Proving the ground-state spin of a square antiprism as a hopping varies

The eight sites have one orbital each, and the 16 bonds are 1–2–…–8, 1–3, 1–7, 1–8, 2–4, 2–8, 3–5, 4–6, 5–7 and 6–8. The Hamiltonian is H = −t Σ hᵢⱼ + U Σ nᵢ↑nᵢ↓ + V Σ (nᵢ − 1)(nⱼ − 1), where hᵢⱼ = Σσ (c†ᵢσ cⱼσ + h.c.) hops along a bond. Here t = 1, U = 8 and V = 3 on the bonds, so energies are in units of t.

Let H(λ) be this Hamiltonian with the hopping on 1–2, 1–8, 2–3, 3–4, 4–5, 5–6, 6–7 and 7–8 multiplied by λ. E(S) is the finite model's lowest energy with 10 electrons and total spin S. Which spin is lowest at each point of 0.6 ≤ λ ≤ 1.2?

Lower bounds are rounded down, intervals where the spin is proved are rounded inwards, and those that contain a crossing outwards. Percentages come from the printed intervals.

Values on a grid prove nothing in between, but each E is a minimum of functions linear in λ, and so is concave. It therefore lies above the chord through any two lower bounds, between their points, and below the straight line ⟨H(λ)⟩ of any one trial state, whose slope is that state's hopping energy on the scaled bonds per unit λ. The lower bounds below come from verified Cholesky factorizations (the numbers of multiplets are 1176 for S = 0 and 1512 for S = 1; 5.8 s in all), and the lines from the lowest state at each point, rounded upwards.

λ | E(0) ≥ | line above E(0) | E(1) ≥ | line above E(1) | other spins ≥
0.6 | 10.3426 | 12.0026 − 2.7663λ | 10.2653 | 11.869 − 2.6726λ | 11.5137
0.9 | 9.4285 | 12.4023 − 3.3041λ | 9.4144 | 12.1136 − 2.999λ | 10.3191
0.95 | 9.2613 | 12.476 − 3.3837λ | 9.2629 | 12.1689 − 3.0587λ | 10.1134
1 | 9.0901 | 12.5523 − 3.462λ | 9.1084 | 12.2322 − 3.1237λ | 9.9060
1.2 | 8.3673 | 12.8837 − 3.7636λ | 8.4515 | 12.6227 − 3.4759λ | 9.0629

The lines above E(1) from λ = 0.6 and 0.9 meet at λ ≈ 0.74939, at a height of 9.8662. The nearest rival chord, under E(0), is at 9.8874 there and clears both ends too, so S = 1 on that whole interval. Between λ = 0.9 and 0.95, the chord under E(0) minus the line 12.1136 − 2.999λ above E(1) goes from 0.0140 to −0.00325, which gives S = 1 from 0.9 up to 0.940. Between λ = 0.95 and 0.9, the chord under E(1) minus the line 12.476 − 3.3837λ above E(0) goes from 0.001415 to −0.01627, which gives S = 0 from 0.95 down to 0.9460. The points were chosen one at a time, each near the middle of a long stretch that was still open. Using every interval's chords and the lines from its two ends, they decide this much:

point added | proved | share of the range left open
0.6 and 1.2 | S = 1 on (0.6, 0.724); S = 0 on (1.087, 1.2) | 61%
0.9 | S = 1 on (0.6, 0.926); S = 0 on (1.049, 1.2) | 21%
1 | S = 1 on (0.6, 0.936); S = 0 on (0.955, 1.2) | 3.2%
0.95 | S = 1 on (0.6, 0.9435); S = 0 on (0.946, 1.2) | 0.42%

The triplet and the singlet cross somewhere in 0.9435 ≤ λ ≤ 0.9460. At λ = 0.95 their lines' slopes are −3.0587 and −3.3837, so raising λ favours the singlet.